XY network of six spins with a staggered mode

With Pauli matrices X, Y, Z, and no cut-off on the quanta, whose energy is the unit,
H = h + a†a + gV(a + a†), g = 0.3,
h = X₁X₂ + Y₁Y₂ + X₁X₆ + Y₁Y₆ + X₂X₃ + Y₂Y₃ + X₂X₄ + Y₂Y₄ + X₂X₅ + Y₂Y₅ + X₂X₆ + Y₂Y₆ + X₃X₄ + Y₃Y₄ + X₃X₅ + Y₃Y₅ + X₄X₅ + Y₄Y₅,
V = Z₁ − Z₂ + Z₃ + Z₄ + Z₅ − Z₆.
Enclose the lowest energy E.

Bounds, which may include a small safety margin, are rounded outwards (lower ones down, upper ones up). Gaps come from the printed numbers.

h has the lowest level −6.000. With |A|² = A†A, dropping |a + gV|² leaves h − 0.09V² ≥ −6.801, where
V² = 6 − 2(Z₁Z₂ − Z₁Z₃ − Z₁Z₄ − Z₁Z₅ + Z₁Z₆ + Z₂Z₃ + Z₂Z₄ + Z₂Z₅ − Z₂Z₆ − Z₃Z₄ − Z₃Z₅ + Z₃Z₆ − Z₄Z₅ + Z₄Z₆ + Z₅Z₆).
The bound ignores the commutators
C = [h, V] = 4i(X₁Y₂ − Y₁X₂ + X₁Y₆ − Y₁X₆ − X₂Y₃ + Y₂X₃ − X₂Y₄ + Y₂X₄ − X₂Y₅ + Y₂X₅),
D = [V, C] = −16(X₁X₂ + Y₁Y₂ + X₁X₆ + Y₁Y₆ + X₂X₃ + Y₂Y₃ + X₂X₄ + Y₂Y₄ + X₂X₅ + Y₂Y₅),
C†C = 160 − 32(Z₁Z₂ − X₁X₃ − Y₁Y₃ − X₁X₄ − Y₁Y₄ − X₁X₅ − Y₁Y₅ + Z₁Z₆ + Z₂Z₃ + Z₂Z₄ + Z₂Z₅ − X₂X₆ − Y₂Y₆ − X₃X₄ − Y₃Y₄ − X₃X₅ − Y₃Y₅ − X₄X₅ − Y₄Y₅) − 32(X₁X₂Y₃Y₆ − X₁Y₂X₃Y₆ − Y₁X₂Y₃X₆ + Y₁Y₂X₃X₆ + X₁X₂Y₄Y₆ − X₁Y₂X₄Y₆ − Y₁X₂Y₄X₆ + Y₁Y₂X₄X₆ + X₁X₂Y₅Y₆ − X₁Y₂X₅Y₆ − Y₁X₂Y₅X₆ + Y₁Y₂X₅X₆).

Eigenstates have ⟨[H, Va]⟩ = ⟨(C − V)a − gV²⟩ = 0. Adding cg times this and its adjoint turns the square into |a + g(1 − c)V − gcC|², and leaves h − g²[(1 + c²)V² − c(1 − c)D + c²C†C]. Its lowest level, a lower bound on E for any c, is at least −6.559 at c = 0.05, −6.417 at 0.1, −6.375 at 0.15, −6.436 at 0.2 and −6.845 at 0.25 (near the best of eleven values tried, 30 ms in all). For c = 0.15 the operator is
h − 0.092025V² + 0.011475D − 0.002025C†C = −0.87615 + 0.8164(X₁X₂ + Y₁Y₂ + X₁X₆ + Y₁Y₆ + X₂X₃ + Y₂Y₃ + X₂X₄ + Y₂Y₄ + X₂X₅ + Y₂Y₅) + 0.24885(Z₁Z₂ + Z₁Z₆ + Z₂Z₃ + Z₂Z₄ + Z₂Z₅) − 0.0648(X₁X₃ + Y₁Y₃ + X₁X₄ + Y₁Y₄ + X₁X₅ + Y₁Y₅) − 0.18405(Z₁Z₃ + Z₁Z₄ + Z₁Z₅ + Z₂Z₆ + Z₃Z₄ + Z₃Z₅ − Z₃Z₆ + Z₄Z₅ − Z₄Z₆ − Z₅Z₆) + 0.9352(X₂X₆ + Y₂Y₆ + X₃X₄ + Y₃Y₄ + X₃X₅ + Y₃Y₅ + X₄X₅ + Y₄Y₅) + 0.0648(X₁X₂Y₃Y₆ − X₁Y₂X₃Y₆ − Y₁X₂Y₃X₆ + Y₁Y₂X₃X₆ + X₁X₂Y₄Y₆ − X₁Y₂X₄Y₆ − Y₁X₂Y₄X₆ + Y₁Y₂X₄X₆ + X₁X₂Y₅Y₆ − X₁Y₂X₅Y₆ − Y₁X₂Y₅X₆ + Y₁Y₂X₅X₆).

The adiabatic bound works with the coordinate q = (a + a†)/2 instead. The zero-point energy of an oscillator of frequency κ gives a†a ≥ (1 − κ²)q² − (1 − κ)/2, and what is left can be minimized at each q. The lowest level of h + 0.6qV is concave in q, so it lies above its chords, and its slope is at most 3.6 in size. At q = 0, ±0.4, …, ±2.4 it is at least −6.001, −6.163, −6.573, −7.132, −8.136, −9.358, −10.614. With κ = 0.4 the worst piece is −5.753 − 1.025q + 0.84q² − 0.3, at q ≈ 0.610, so E ≥ −6.366. A finer and wider grid gives −6.343 at κ = 0.4, and a coherent state at q = 0.3 gives E ≤ −6.003.

Ritz gives −6.173 with 1 quantum, −6.212 with 2, −6.22580 with 4 and −6.2263511 with 8. From below, E ≥ x if every 64×64 pivot Fₙ = h + n − x − (n + 1)g²VFₙ₊₁⁻¹V is positive, where a completed square shows Fₙ ≥ n/2 for large n. With that and Ritz at 25 quanta, E is in [−6.2263514, −6.2263513] (0.1 s). Relative to the shift from h's level (≈ 0.226) the gaps are 254% (square), 66% (commutator) and 52% (adiabatic).

uncertified means | h | V² | D | C†C
lowest level at c = 0 | −5.92 | 9.73 | 65.41 | 148.85
at c = 0.15 | −5.94 | 9.50 | 64.51 | 147.54
Ritz state, with ⟨a†a⟩ ≈ 0.16 | −5.79 | 9.03 | 61.41 | 165.59

As g varies, with the lower bounds on the left:
g | square | commutator (c) | adiabatic (κ) | E | coherent state
0.075 | −6.046 | −6.021 (0.15) | −6.021 (0.96) | [−6.012, −6.011] | −5.999
0.15 | −6.186 | −6.085 (0.15) | −6.076 (0.85) | [−6.047, −6.046] | −5.999
0.225 | −6.432 | −6.198 (0.15) | −6.170 (0.7) | [−6.114, −6.113] | −5.999
0.3 | −6.801 | −6.375 (0.15) | −6.343 (0.4) | [−6.227, −6.226] | −6.003
0.45 | −9.187 | −8.860 (0.05) | −9.266 (0.05) | [−8.799, −8.798] | −8.774
0.6 | −14.269 | −13.983 (0.05) | −14.422 (0) | [−13.934, −13.933] | −13.921